Anharmonic zero-point energy of ClBeBr

In dimensionless normal coordinates q ∈ ℝ⁴, without rotational and Coriolis terms, model ClBeBr by H = Σωᵢ(pᵢ² + qᵢ²)/2 + V₃ + V₄ + 0.06Σqᵢ⁶, with pᵢ = −i∂ᵢ. In cm⁻¹, ω₁ = 1060 (stretch), ω₂ = 313 (stretch), ω₃ = 226 (bend) and ω₄ = 226 (bend), and

V₃ = −13q₁³ − 76q₁²q₂ + 20(q₁q₃² + q₁q₄²) − 7.6q₂³ + 38(q₂q₃² + q₂q₄²),
V₄ = 3.1q₁⁴ + 4.8q₁²q₂² − 14(q₁²q₃² + q₁²q₄²) + 0.23q₂⁴ − 3.5(q₂²q₃² + q₂²q₄²) + 2.9(q₃⁴ + q₄⁴) + 5.8q₃²q₄².

These are the leading terms, rounded, of a fit to B3LYP/def2-TZVPP gradients, and the sextic wall is added by hand. Bound the lowest eigenvalue E. All claims are about this model, not about experiment.

Bounds, including any figure marked "at least", are rounded outwards (lower ones down, upper ones up), and the threshold for t is rounded up. Widths and percentages come from the printed numbers.

The wall is needed. Without it, the potential along q = t(0, −1, 1, 0) is 269.5t² − 30.4t³ − 0.37t⁴, negative beyond t = 8.08, so a wave packet moved out there has arbitrarily low energy.

The harmonic ground state has energy 912.5, plus ¾(3.1 + 0.23 + 5.8) + ¼(4.8 − 28 − 7 + 5.8) = 0.7475 from V₄ and 0.45 from the wall. So E ≤ 913.6975. At second order, V₃'s mean slopes lower this by 0.5²/2120 + 11.4²/626 = 0.2077, and its three-quantum states by 1.7556 (0.5935 from q₁²q₂). The result, 911.7342, is no bound.

For polynomials Wᵢ(q), ‖(∂ᵢ + Wᵢ)ψ‖² ≥ 0 says that pᵢ² ≥ ∂ᵢWᵢ − Wᵢ². So E ≥ L if the potential plus Σωᵢ(∂ᵢWᵢ − Wᵢ²)/2 − L is a sum of squares. A semidefinite program finds W and Gram matrices of sizes 16, 8, 8 and 3, which are then made exact and checked. The slack is the distance from L to the best upper bound, 911.675, relative to the 2.02 by which the harmonic state lies above that.

terms in Wᵢ | coefficients | L | slack | time
linear | 8 | 568.6 | 17000% | 100 ms
linear, and qᵢ², qᵢ³ | 14 | 838.2 | 3640% | 90 ms
any quadratic (without qᵢ³) | 22 | 725.0 | 9240% | 100 ms
cubic in qᵢ and one other mode | 42 | 911.33 | 17% | 200 ms
any cubic | 48 | 911.35 | 16% | 400 ms

Ritz's method gives E ≤ 913.46 with up to 2 quanta (15 states), 911.686 with up to 4 quanta (70 states), 911.677 with up to 6 quanta (210 states) and 911.675 with up to 14 quanta (3060 states).

The last certificate's largest terms are

W₁ ≈ 0.9983q₁ − 0.0617q₁q₂ + 0.0143q₃² + 0.0143q₄² − 0.0122q₁²
W₂ ≈ 1.0001q₂ − 0.0669 + 0.0585q₃² + 0.0585q₄² − 0.0329q₁²
W₃ ≈ 1.0021q₃ + 0.0857q₂q₃ − 0.0243q₁²q₃ + 0.0225q₁q₃ + 0.0105q₃³
W₄ ≈ 1.0021q₄ + 0.0857q₂q₄ − 0.0243q₁²q₄ + 0.0225q₁q₄ + 0.0105q₄³

To first order, −76q₁²q₂ calls for 2·(−76)/2433 = −0.062 as the coefficient of q₁q₂ in W₁; the optimum has −0.062. The dual program is a relaxation: it minimizes the energy over moments of q that obey just these inequalities. The next table gives the fall in L when one Wᵢ alone is kept linear, and uncertified moments for linear W / cubic W / the best Ritz state.

mode | loss | ⟨q⟩ | ⟨q²⟩ | ⟨q⁴⟩
1 (1060) | 150 | −0.066 / −0.0003 / −0.0004 | 0.838 / 0.504 / 0.504 | 46.37 / 0.73 / 0.76
2 (313) | 8.4 | 0.021 / 0.037 / 0.037 | 0.739 / 0.510 / 0.509 | 13.18 / 0.76 / 0.78
3 (226) | 1.0 | 0 | 0.831 / 0.497 / 0.496 | 30.32 / 0.72 / 0.73
4 (226) | 1.0 | 0 | 0.831 / 0.497 / 0.496 | 30.32 / 0.72 / 0.73

Of the first row's slack, the second row (one-mode terms) removes 79%, and the fourth (those and pairs of modes) 99.90%. For this model of ClBeBr, 911.35 ≤ E ≤ 911.675, a width of 0.036% of E. The harmonic value 912.5 is too high by at least 0.82, and the second-order one is too high by at least 0.059. With the wall raised from 0.06, the same methods give [911.95, 912.57] (width 0.62) at 0.18 and [913.8, 915.6] (width 1.8) at 0.6.

Gaps and ratios use the printed bounds unless stated. Intermediate decimals and uncertified values are each rounded from full precision. The final lower bound is the row 'any cubic', and needs its whole certificate, not just the terms printed.